Bound states of a waveguide link with two leads

· A · · · · · ·
· B C · D · ↑ ·
· E F G H I J ·
K L · M N · O P
↓ · · · · · · ·

A to P are unit squares. Each arrow continues its row or column to infinity. With hard walls, bound the eigenvalues λₙ of −∇² below the continuum.

Bounds are rounded outwards (lower ones down, upper ones up). Gaps and binding energies come from the printed numbers.

The leads are 1 wide, so the continuum's edge is π² = 9.869604. Hersch's method gives each shared border its own number p, and adds p∫ψ² over that border to the energy on one side and −p∫ψ² on the other, which changes nothing in total. Each piece then separates into intervals with these Robin coefficients at their ends (∞ at walls), and λ₁ is at least the lowest piece's level. The table gives each interval's two coefficients and its ground state, with rounded constants and coordinates measured within the piece, and adds up the exact levels, each rounded down.

piece | x ends: ground state | y ends: ground state | level ≥
A | (∞, ∞): sin(πx) | (−2.5, ∞): sinh(2.46(1−y)) | 9.86 − 6.08 = 3.78
B | (∞, −0.1): sin(1.50x) | (0, 2.5): cos(1.14y) | 2.26 + 1.30 = 3.56
C | (0.1, ∞): sin(1.63(1−x)) | (−0.7, ∞): sin(0.921(1−y)) | 2.66 + 0.84 = 3.50
D | (∞, ∞): sin(πx) | (−2.5, ∞): sinh(2.46(1−y)) | 9.86 − 6.08 = 3.78
E | (∞, 0.1): sin(1.63x) | (1.4, 0): cos(0.967(1−y)) | 2.66 + 0.93 = 3.59
F | (−0.1, −0.1): cosh(0.451x − 0.23) | (∞, 0.7): sin(1.92y) | −0.21 + 3.68 = 3.47
G | (0.1, −0.3): cosh(0.496x + 0.20) | (0.7, ∞): sin(1.92(1−y)) | −0.25 + 3.68 = 3.43
H | (0.3, 2.5): sin(1.31(1−x) + 0.48) | (0.4, 2.5): sin(1.36(1−y) + 0.50) | 1.72 + 1.84 = 3.56
I | (−2.5, 0.8): cosh(2.52(1−x) + 0.33) | (∞, ∞): sin(πy) | −6.34 + 9.86 = 3.52
J | (−0.8, ∞): sin(0.759(1−x)) | (1.6, 2.51): cos(1.72y − 0.75) | 0.57 + 2.95 = 3.52
K | (∞, −1.6): sinh(1.43x) | (2.51, ∞): sin(2.38(1−y)) | −2.04 + 5.67 = 3.63
L | (1.6, ∞): sin(2.20(1−x)) | (∞, −1.4): sinh(1.14y) | 4.83 − 1.31 = 3.52
M | (∞, 0.2): sin(1.69x) | (∞, −0.7): sin(0.921y) | 2.85 + 0.84 = 3.69
N | (−0.2, ∞): sin(1.43(1−x)) | (∞, −0.4): sin(1.26y) | 2.05 + 1.59 = 3.64
O | (∞, 2.5): sin(2.38x) | (∞, −1.6): sinh(1.43y) | 5.66 − 2.04 = 3.62
P | (−2.5, ∞): sinh(2.46(1−x)) | (∞, ∞): sin(πy) | −6.08 + 9.86 = 3.78

The leads at J and K, with p = −2.51, have π² − 2.51² ≥ 3.56. So λ₁ ≥ 3.43.

Cutting off a lead 1.5 widths down with a Robin wall of coefficient κ leaves a tail that costs at least its threshold minus κ². So λₙ is at least the smaller of that and the cut region's n-th level, which finite elements bound by Lehmann–Goerisch. The same functions, with tails that decay at the rate κ, give upper bounds. Binding is the edge minus the upper bound.

n | κ | lower | upper | binding/edge | gap/binding
1 | 2.408 | 4.06557 | 4.06579 | 58.8% | 0.0038%
2 | 2.338 | 4.39772 | 4.39775 | 55.4% | 0.00055%
3 | 1.503 | 7.60863 | 7.60922 | 22.9% | 0.026%
4 | 1.224 | 8.37007 | 8.37045 | 15.2% | 0.025%
5 | 1.173 | 8.49120 | 8.49159 | 14.0% | 0.028%
6 | 0.6384 | 9.46174 | 9.46181 | 4.13% | 0.017%

Neumann cuts at the arrows' tails leave level 7 at or above 10.11, so exactly six levels lie below the edge. The maps give the trial probabilities in percent (uncertified), with the sign of ψ, or ± where both signs matter.

n = 1, with under 1% in the leads:
 · <1  ·  ·  ·  ·  ·  ·
 ·  6  6  ·  1  ·  ·  ·
 ·  7 11 20 23  1 <1  ·
<1 <1  · 12 13  · <1 <1

n = 2, with under 1% in the leads (rounding makes the sum 101%):
  ·  +1   ·   ·   ·   ·   ·   ·
  · +18 +15   ·  −1   ·   ·   ·
  · +19 +16  −6 −12  −1  <1   ·
 <1  +1   ·  −5  −6   ·  <1  <1

n = 3, with 8% in the leads:
  ·  <1   ·   ·   ·   ·   ·   ·
  ·  <1  <1   ·  +1   ·   ·   ·
  ·  <1  <1  −2  +3 +15 +50   ·
 <1  <1   ·  −2  <1   · +17  +2

n = 4, with 9% in the leads:
  ·  <1   ·   ·   ·   ·   ·   ·
  ·  −3  −4   ·  <1   ·   ·   ·
  · +14  ±2  −1  +2  <1  <1   ·
+29 +35   ·  −1  <1   ·  <1  <1

n = 5, with 2% in the leads:
  ·  +1   ·   ·   ·   ·   ·   ·
  ·  +7  ±1   ·  +6   ·   ·   ·
  ·  ±1  −7 −15 +30  +5  −5   ·
 −1  −1   · −11  ±2   ·  −4  −1

n = 6, with 2% in the leads:
  ·  +6   ·   ·   ·   ·   ·   ·
  · +25  ±3   ·  −3   ·   ·   ·
  ·  ±2 −22  −6  −8  −2  <1   ·
 +2  <1   ·  +9  +9   ·  +1  <1